One qubit and two modes with transverse and quadrature coupling

With Pauli matrices X, Y, Z and untruncated oscillators a and b, in units of a's quantum,
H = 1.5Z + a†a + 0.5b†b + 0.8X(a + a†) + [0.6iYb† + h.c.].
Bound the ground energy E from below, by sums of squares and by constraints on the ground state's moments.

Bounds are rounded outwards (lower ones down, upper ones up). Gaps and percentages come from the printed numbers, unless stated otherwise.

H is real and commutes with Z(−1)^(a†a + b†b). A Ritz state with up to 10 quanta gives E ≤ −1.79764214, which is S ≈ 0.298 below the uncoupled level at −1.500. Dropping the squares A†A with A = 0.8X + a and 0.5A†A with A = 1.2iY + b leaves −1.36 + 1.5Z, so E ≥ −2.8600, a gap of 3.6 S.

Any other squares A†A may be dropped too, if what remains acts on the qubit alone. Letting A combine a, a†, b, b† and qubit operators of the same symmetry gives −1.8719, closing 93% of that gap. Further terms in A, the best pair first:
Za and Za†: −1.8140, 98% closed (in their place, the pair with Zb would reach about −1.8162).
Zb and Zb†: −1.8025, 99.5% closed.

Pruned and rounded, such a certificate is H = R + Σ Qᵢⱼvᵢ†vⱼ, with Q positive semidefinite and given by its lower triangle:
v = (X, iY, a, b, b†, Za, Za†),
Q = [0.61; −0.75, 1.02; 0, 0, 0.01; −0.22, 0.34, 0, 0.39; 0.22, −0.26, 0, 0, 0.11; −0.25, 0.5, 0, 0.08, −0.12, 0.85; −0.25, 0.3, 0, 0.12, −0.08, 0, 0.14].
Expanding reproduces H's terms with oscillators, here up to adjoints:
Xa: 0.5 + 0.3 = 0.8
iYb: −0.34 − 0.26 = −0.6
a†a: 0.01 + 0.85 + 0.14 = 1
b†b: 0.39 + 0.11 = 0.5
iYa: 0.25 − 0.25 = 0
Xb: −0.22 + 0.22 = 0
Zab: 0.12 − 0.12 = 0
Zb†a: 0.08 − 0.08 = 0
What remains is R = −1.88, so E ≥ −1.88. This short version closes 92% of the first gap.

Allowing every A that is linear in the oscillators is the same as minimizing ⟨H⟩ over moments of degree 2 with all ⟨A†A⟩ ≥ 0, and gives −1.8025. An eigenstate also has ⟨[H, O]⟩ = 0, which that optimum violates. Of the most violated cases, these four gain most, with shares from unrounded bounds:
[H, Xa] = −0.8 − Xa + 3iYa − 1.2(Zab − Zb†a) has the mean 0.023. Imposed alone, it closes 3.3% of what is left.
[H, iYb] = 0.6 + 3Xb − 0.5iYb − 1.6(Zab + Za†b) has the mean −0.013. Imposed alone, it closes 1.3% of what is left.
[H, Xb] = 0.6Z − 0.5Xb + 3iYb − 1.2(Zb² − Zb†b) has the mean −0.019. Imposed alone, it closes under 1% of what is left.
[H, iYa] = −0.8Z + 3Xa − iYa − 1.6(Za² + Za†a) has the mean 0.011. Imposed alone, it closes under 1% of what is left.
A ground state has ⟨O†[H, O]⟩ ≥ 0 as well, since O cannot lower its energy. The cases that limit the fourth moments are
O = a²: ⟨1.6Xa†²a + 2a†²a²⟩ ≤ 0.
O = ab: ⟨0.6iYa†b†a + 0.8Xa†b†b + 1.5a†b†ab⟩ ≤ 0.
O = b²: ⟨1.2iYb†²b + b†²b²⟩ ≤ 0.

In the table O runs over the products whose commutator fits the degree, and ⟨Oᵢ†[H, Oⱼ]⟩ is a positive matrix.
constraints | moments | lower bound | gap/S | time
degree 2: squares | 17 | −1.8025 | 0.016 | 10 ms
and [H, O] | 17 | −1.7991 | 0.0049 | 10 ms
and O†[H, O] | 17 | −1.7991 | 0.0049 | 30 ms
degree 4: squares alone | 75 | −1.8025 | 0.016 | 50 ms
and O†[H, O] for O = a², ab, b² | 75 | −1.79777 | 4.3e-4 | 40 ms
and [H, O] | 75 | −1.797688 | 1.5e-4 | 40 ms
and O†[H, O] | 75 | −1.79764304 | 3.0e-6 | 70 ms
Squares of degree 4 alone gain nothing, as their quartic terms cannot cancel. The solver's residuals are bounded with the ground state's ‖aᵏψ‖ ≤ 0.8ᵏ and ‖bᵏψ‖ ≤ 1.2ᵏ, which follow from taking those powers for O. Maximizing ⟨H⟩ under the last row's constraints gives E ≤ −1.79750 with no trial state.

With ⟨H⟩ held below the Ritz bound, the sixth row encloses these moments of the equal mixture of ground states:
moment | first row's optimum (uncertified) | proved
⟨Z⟩ | −0.826 | [−0.8358, −0.8354]
⟨Xa⟩ | −0.251 | [−0.2425, −0.2422]
⟨iYb⟩ | 0.261 | [0.2426, 0.2433]
⟨a²⟩ | 0.201 | [0.1937, 0.1940]
⟨a†a⟩ | 0.085 | [0.0777, 0.0780]
⟨b†b⟩ | 0.135 | [0.1138, 0.1147]